Blume–Capel model on the garnet lattice, with J₁, J₂, J₃, h and D

The infinite garnet lattice has sites (0,2,−3), (−1,0,−2), (3,0,−2), (0,−2,−1), (2,−3,0), (−2,−1,0), (2,1,0), (−2,3,0), (0,2,1), (−3,0,2), (1,0,2), (0,−2,3), repeated with periods (4,4,4), (4,−4,4) and (−4,4,4), with metric R² = x² + y² + z². Each site has a spin S = 0 or ±1, and H = Σ J SᵢSⱼ + Σ D Sᵢ² − Σ h Sᵢ, counting each pair once, with couplings labelled by symmetry class.

class | R² | example | pairs per site
1 | 6 | (2,1,0) to (0,2,1) | 2
2 | 14 | (−2,−1,0) to (0,2,1) | 4
3 | 16 | (2,−3,0) to (2,1,0) | 1

Bound the ground-state energy per site, E₀, for (J₁, J₂, J₃, h, D) = (5, −2, 2, 2, 10), (−3, −1, 1, 1, 1) and (2, −1, −1, 2, 4).

With spatial averages M = ⟨S⟩, Q = ⟨S²⟩ and C = ⟨SᵢSⱼ⟩, the energy per site is E = 2J₁C₁ + 4J₂C₂ + J₃C₃ − hM + DQ. An inequality that holds in every state of a small cluster can be averaged over all the cluster's symmetry images. That makes it a linear constraint on these moments in any configuration, periodic or not. Below, a, b, c, … are the values on a cluster's sites, in order, and brackets give the classes of their pairs. Each step adds a constraint that the last optimum violates, and minimizes E again. The steps were picked from a wider search, with the final certificate known.

For (5, −2, 2, 2, 10), E = −2M + 10Q + 10C₁ − 8C₂ + 2C₃. Term by term, E ≥ −22 at the moments (M, Q, C₁, C₂, C₃) = (1, 0, −1, 1, −1).
On the site a (2,1,0), the integer N = a has ⟨N⟩ = M and ⟨N²⟩ = Q, so N(N−1) ≥ 0 gives L₁ = −M + Q ≥ 0. It was −1 at the last optimum; now linear programming gives E ≥ −20 at (0, 0, −1, 1, −1).
On (2,1,0), (0,2,1) [in class 1], (a+b)(a+b+1) ≥ 0 gives L₂ = M + Q + C₁ ≥ 0. It was −1; now E ≥ −16 at (1/2, 1/2, −1, 1, −1).
On the sites of L₂, (a+b)(a+b−1) ≥ 0 gives L₃ = −M + Q + C₁ ≥ 0. It was −1; now E ≥ −10 at (0, 0, 0, 1, −1).
On (2,−3,0), (2,1,0) [in class 3], (a+b)(a+b−1) ≥ 0 gives L₄ = −M + Q + C₃ ≥ 0. It was −1, but (0, 1, −1, 1, −1) still reaches −10.
On the triangle a (−2,−1,0), b (0,2,1), c (1,0,2) [bc in class 1; ab, ac in 2], (b+c−a)(b+c−a+1) ≥ 0 gives L₅ = M + 3Q + 2C₁ − 4C₂ ≥ 0. It was −3; now E ≥ −4 at (0, 1, −1, 1/4, −1).
On (2,1,0), (0,2,1), (1,0,2) [all pairs in class 1], (a+b+c)(a+b+c−1) ≥ 0 gives L₆ = −M + Q + 2C₁ ≥ 0. It was −1; now E ≥ −1 at (0, 1, −1/2, 1/2, −1).
On the sites of L₆, ab + ac + bc ≥ −1 in all 3³ states, so L₇ = 1 + 3C₁ ≥ 0. It was −1/2; now E ≥ −2/3 at (1/3, 1, −1/3, 2/3, −2/3).
The certificate is E + 2/3 = 2L₄ + 2L₅ + 2L₆ + (2/3)L₇, in which no term is negative. From above, a search of periodic cells suggests S = −1 where 3x + z ≡ 1, 3 mod 8; S = +1 for 5, 7; otherwise S = 0 (12-site cell). Per cell SᵢSⱼ sums to −8 over 24, 16 over 48 and −8 over 12 pairs, and the moments are (0, 2/3, −1/3, 1/3, −2/3), so E₀ = −2/3.
Relative to the ordering energy (a uniformly random configuration’s energy minus this one’s), 20/3 + 2/3 = 22/3, the gap went 291%, 264%, 209%, 127%, 127%, 45%, 4.5%, 0, and dropping one constraint reopens it to 18% (L₄), 100% (L₅), 9.1% (L₆) or 4.5% (L₇).

For (−3, −1, 1, 1, 1), E = −M + Q − 6C₁ − 4C₂ + C₃. With L₁ to L₇, E ≥ −10 at (1, 1, 1, 1, 0).
On (2,−3,0), (2,1,0), (1,0,2) [bc in 1; ac in 2; ab in 3], (a+b−c)(a+b−c−1) ≥ 0 gives L₈ = −M + 3Q − 2C₁ − 2C₂ + 2C₃ ≥ 0. It was −2; now E ≥ −9 at (1, 1, 1, 1, 1).
The certificate is E + 9 = (1/2)L₈ + (1/2)(1 − M) + (1/2)(1 − Q) + 5(1 − C₁) + 3(1 − C₂). Take S = +1 everywhere. Per cell SᵢSⱼ sums to 24 over 24, 48 over 48 and 12 over 12 pairs, which matches the optimum, so E₀ = −9.
Relative to the ordering energy, 2/3 + 9 = 29/3, the gap went 10%, 0, and dropping one constraint reopens it to 10% (L₈). For general couplings the multipliers are J₃/2 on L₈, (2h − J₃)/2 on (1 − M), (3J₃ − 2D)/2 on (1 − Q), −2J₁ − J₃ on (1 − C₁) and −4J₂ − J₃ on (1 − C₂). Varying h alone, the proof holds for h ≥ 1/2.

For (2, −1, −1, 2, 4), E = −2M + 4Q + 4C₁ − 4C₂ − C₃. With L₁ to L₈, E ≥ −3 at (1, 1, 0, 1, 1).
On the sites of L₅, (b+c−a)(b+c−a−1) ≥ 0 gives L₉ = −M + 3Q + 2C₁ − 4C₂ ≥ 0. It was −2; now E ≥ −1 at (1, 1, 0, 1/2, 1).
On the sites of L₈, (b+c−a)(b+c−a−1) ≥ 0 gives L₁₀ = −M + 3Q + 2C₁ − 2C₂ − 2C₃ ≥ 0. It was −1; now E ≥ −1/2 at (1, 1, 0, 1/2, 1/2).
On the sites of L₆, (a+b+c−1)(a+b+c−2) ≥ 0 gives L₁₁ = 2 − 9M + 3Q + 6C₁ ≥ 0. It was −4, but (1/3, 1, −1/3, 1/2, 1/2) still reaches −1/2.
On the tetrahedron a (2,1,0), b (−2,3,0), c (1,0,2), d (−1,4,2) [ac, bd in 1; ab, cd in a further class 4′, with R² = 20; ad, bc in a further class 5, with R² = 22], N = a−b+c−d has ⟨N⟩ = 0 and ⟨N²⟩ = 4Q + 4C₁ − 4C₄′ − 4C₅, so N(N−1) ≥ 0 gives Q + C₁ − C₄′ − C₅ ≥ 0. On a (3,0,−2), b (0,−2,−1), c (2,−3,0), d (2,1,0), e (1,0,2) [ad, bc, de in 1; ab, ac, bd, be, ce in 2; cd in 3; ae in 4′], N = a−b−c+d+e has ⟨N⟩ = M and ⟨N²⟩ = 5Q + 6C₁ − 10C₂ − 2C₃ + 2C₄′, so N(N−1) ≥ 0 gives −M + 5Q + 6C₁ − 10C₂ − 2C₃ + 2C₄′ ≥ 0. On a (−2,−1,0), b (−2,3,0), c (0,2,1), d (−3,0,2), e (1,0,2) [ad, bc, ce in 1; ac, ae, bd, cd in 2; ab, de in 3; be in 5], N = b+c+e−a−d has ⟨N⟩ = M and ⟨N²⟩ = 5Q + 6C₁ − 8C₂ − 4C₃ + 2C₅, so N(N−1) ≥ 0 gives −M + 5Q + 6C₁ − 8C₂ − 4C₃ + 2C₅ ≥ 0. Adding these three with weights 2, 1 and 1 cancels C₄′ and C₅ and leaves −2M + 12Q + 14C₁ − 18C₂ − 6C₃ ≥ 0, or L₁₂ = −M + 6Q + 7C₁ − 9C₂ − 3C₃ ≥ 0. It was −8/3; now E ≥ −1/18 at (1/3, 1/3, 0, 1/6, 1/18).
The certificate is E + 1/18 = (2/3)L₁ + (1/2)L₆ + (1/4)L₉ + (1/36)L₁₁ + (1/3)L₁₂. Take S = +1 at (2,−1,−4), (−1,0,−2), (1,4,−2), (4,2,−1), (0,2,1), (5,0,2), (3,4,2), (2,−1,4), (−2,5,4), (0,2,5), (0,−2,7), (2,1,8); otherwise S = 0, with periods (8,0,0), (0,8,0), (4,4,12) (36-site cell). Per cell SᵢSⱼ sums to 0 over 72, 24 over 144 and 2 over 36 pairs, which matches the optimum, so E₀ = −1/18.
Relative to the ordering energy, 8/3 + 1/18 = 49/18, the gap went 108%, 35%, 16%, 16%, 0, and dropping one constraint reopens it to 0.58% (L₁), 0.68% (L₉), 4.1% (L₁₁) or 16% (L₁₂). Dropping just L₆ costs nothing. The simpler choice of S = 0 everywhere has moments (0, 0, 0, 0, 0), so the certificate's nonzero term is L₁₁ = 2, and it lies (1/36)·2 = 1/18 above the lower bound.

The searches whose results were kept took 0.6 s.